Weighted clusters for the spin-1/2 Heisenberg model on the maple-leaf lattice with the short diagonals of its hexagons, J = (1, 1, 1, 1)

Spins 1/2 sit on the infinite maple-leaf lattice with the short diagonals of its hexagons. Its 2D cell has six sites (A1 to A6), and A2(0,1) is A2 shifted by (0,1) cells. Each cell's 21 bonds form four symmetry classes:
class 1, J₁ = 1: A1–A2(0,1), A1–A5(−1,0), A2–A5(−1,−1), A3–A4(0,1), A3–A6(1,1), A4–A6(1,0) (making triangles)
class 2, J₂ = 1: A1–A4(−1,0), A2–A3(0,−1), A5–A6(1,1) (making dimers)
class 3, J₃ = 1: A1–A3, A1–A6, A2–A4, A2–A6, A3–A5, A4–A5 (making hexagons)
class 4, J₄ = 1: A1–A2, A1–A5, A2–A5, A3–A4, A3–A6, A4–A6 (short diagonals, making triangles)
H = Σ J Sᵢ·Sⱼ counts each bond once, with ħ = 1. Bound the ground-state energy per site, e.

Bounds are rounded outwards (lower ones down, upper ones up). Unless stated otherwise, gaps and percentages come from the printed numbers.

Let c₁, c₂, c₃, c₄ be the means of ⟨S·S⟩ over each class. Then e = c₁ + 0.5 c₂ + c₃ + c₄. Adding angular momenta shows 3c₁ ≥ −3/4 on a triangle (A1, A2(0,1), A5(−1,0)), c₁ + c₂ + c₃ ≥ −3/4 on a triangle (A1, A3, A2(0,1)), 2c₃ + c₄ ≥ −3/4 on a triangle (A1, A2, A6) and 3c₄ ≥ −3/4 on a triangle (A1, A2, A5). Multiplying by 1/6, 0.5, 0.25 and 0.25 and summing gives e ≥ −0.8750.

Any state bounds e from above. These repeat a unit along the given cell vectors, perhaps with commuting or disjoint gates on top, so that interval arithmetic can evaluate them on the infinite lattice.
optimized unit | repeated by | e ≤
24 unentangled spins | (2,0) (0,2) | −0.3986
24 spins with 84 commuting gates exp(−iθSᶻSᶻ), one a bond, in local axes | (2,0) (0,2) | −0.5159
one 16-site and one 8-site cluster | (2,0) (0,2) | −0.5151
one 16-site and one 8-site cluster joined by six 4-site gates | (2,0) (0,2) | −0.5448

For Anderson's cluster bound, spread one cell's total couplings, 6 for c₁, 3 for c₂, 6 for c₃ and 6 for c₄, over the matching terms in a cluster, to make an operator W. Averaged over its symmetry copies, ⟨W⟩ = 6e in the ground state, so e ≥ λ/6 for its lowest eigenvalue λ. The weights can be tuned, and other terms added with weights that cancel over equivalent places, since neither changes that average. These are five of 46 clusters tried with tuned weights, each the best trade-off of bound and simplicity in its size range, except III, picked as a weaker contrast:
I, A1 with five of its seven neighbours: A1, A3, A6, A2, A5, A2(0,1)
II, A1 with its seven neighbours: A1, A4(−1,0), A5(−1,0), A2(0,1), A3, A6, A2, A5
III, a square with six of its twelve neighbours: A1, A2, A4, A3, A5, A6, A1(1,0), A4(−1,0), A2(0,1), A3(0,−1)
IV, A1 with its seven neighbours and three further sites: A1, A4(−1,0), A5(−1,0), A2(0,1), A3, A6, A2, A5, A4, A3(−1,−1), A5(−1,−1)
V, a triangle with its ten neighbours: A1, A2, A6, A3, A4, A5, A4(−1,0), A5(−1,−1), A3(−1,−1), A1(0,−1), A3(0,−1), A5(−1,0), A2(0,1)

The table has certified lower bounds on e, with the number of free weights in brackets. The gap is from a row's best bound to the best trial state's energy, relative to that energy's magnitude, 0.5448.
cluster | sites | bonds by class | equal weights | tuned weights | added pair terms | added four-site terms | gap | seconds
I | 6 | 1+1+4+4 | −1.3035 | −0.8848 (6) | −0.8846 (7) | −0.8770 (13) | 61% | 0.1
II | 8 | 4+2+5+4 | −0.9126 | −0.6778 (11) | −0.6770 (15) | −0.6732 (36) | 24% | 0.3
III | 10 | 4+4+6+6 | −0.9056 | −0.8670 (6) | −0.8603 (13) | −0.8593 (118) | 58% | 1
IV | 11 | 7+3+8+6 | −0.7686 | −0.6627 (20) | −0.6539 (38) | not run | 20% | 2
V | 13 | 10+4+9+6 | −0.7572 | −0.6512 (25) | −0.6446 (57) | not run | 18% | 11
On V, tuned weights close 50% of the gap from −0.7572 and added pair terms 3.1%. The 8 sites of II beat the 10 of III by 0.1861.

Number the sites of II from 1 to 8. Each row's terms share its weight evenly.
for | terms | equal weight | mean in a ground state of that W | tuned weight
c₁ | 1–3 | 1.5 | 0.173 | 2.22
c₁ | 1–4 | 1.5 | −0.243 | 2.2
c₁ | 2–6 | 1.5 | −0.268 | 0.829
c₁ | 3–4 | 1.5 | −0.640 | 0.751
c₂ | 1–2 | 1.5 | −0.576 | 2.172
c₂ | 4–5 | 1.5 | −0.132 | 0.828
c₃ | 1–5 | 1.2 | −0.129 | 2.303
c₃ | 1–6 | 1.2 | 0.169 | 2.305
c₃ | 2–3 | 1.2 | −0.246 | 0.732
c₃ | 5–8 | 1.2 | −0.459 | 0.331
c₃ | 6–7 | 1.2 | −0.407 | 0.329
c₄ | 1–7 | 1.5 | −0.208 | 2.17
c₄ | 1–8 | 1.5 | 0.063 | 2.17
c₄ | 5–6 | 1.5 | −0.460 | 0.727
c₄ | 7–8 | 1.5 | −0.503 | 0.933
Equal weights let c₁ be −0.640 on 3–4 but 0.173 on the equivalent 1–3. Tuning gives these two terms the weights 0.75 and 2.2, and both means become −0.190 in a mixture of the tuned W's lowest states. For total Sᶻ = 0, 1, 2, 3, 4, W's lowest levels are −4.0665, −4.0665, −4.0665, −3.6309, 5.2500. With these rounded weights, interval Cholesky factorization proves W ≥ −4.0665, so e ≥ −0.6778.

That optimum still tells apart operators that the lattice makes equivalent. Added terms equalize the sets (a) and (b) in turn, each the best of up to four tried, using two of the four further free weights.
set | added terms | mean just before its turn | weight
(a) | S·S on 2–7 | 0.141 | 0.136
(a) | S·S on 4–6 | 0.111 | −0.136
(b) | S·S on 2–5 | 0.111 | −0.131
(b) | S·S on 4–8 | 0.152 | 0.131
The 15 earlier weights are now 2.203, 2.21, 0.839, 0.748, 2.165, 0.835, 2.287, 2.297, 0.717, 0.347, 0.352, 2.188, 2.181, 0.704, 0.927. With this rounding, W ≥ −4.0627, so e ≥ −0.6772, a gain of 0.0006. With unrounded weights, the two steps bring 30% and 70% of the gain. The table's −0.6770 comes from a separate certificate, with all 15 free weights tuned to seven decimals.

The best lower bound is the table's entry for V with added pair terms, whose certificate isn't printed. So −0.6446 ≤ e ≤ −0.5448, which is 0.1462 to 0.2460 below the unentangled state's −0.3986. Diagonalizing 18 sites with periods (1,2) (1,−1) gives an uncertified −0.5799.
uncertified mean | optimum of cluster V | best trial state | difference × coefficient in e
c₁ | −0.1780 | −0.1330 | 0.0450
c₂ | −0.1530 | −0.1078 | 0.0226
c₃ | −0.1863 | −0.1825 | 0.0038
c₄ | −0.2037 | −0.1755 | 0.0282
The last column adds up to 0.0996, which differs from cluster V's gap of 0.0998 owing to rounding.

Retuning cluster V, without added terms, at other values of J₃ gives these bounds, beside its uncertified means:
J₃ | e ≥ | c₁ | c₂ | c₃ | c₄
0.25 | −0.5980 | −0.19 | −0.42 | 0.04 | −0.21
0.5 | −0.5953 | −0.20 | −0.35 | −0.03 | −0.21
0.75 | −0.6134 | −0.20 | −0.24 | −0.12 | −0.21
1.25 | −0.7002 | −0.17 | −0.13 | −0.21 | −0.20
1.5 | −0.7539 | −0.16 | −0.11 | −0.22 | −0.20
2 | −0.8695 | −0.15 | −0.10 | −0.24 | −0.18
Used as a trial state at another J₃, the original ground state has energy e + (c₃)(J₃ − 1), which can't be below that row's bound. Since e ≤ −0.5448, J₃ = 2 gives c₃ ≥ (−0.8695 + 0.5448)/1 ≥ −0.325 and J₃ = 0.25 gives c₃ ≤ (−0.5980 + 0.5448)/(−0.75) ≤ 0.071.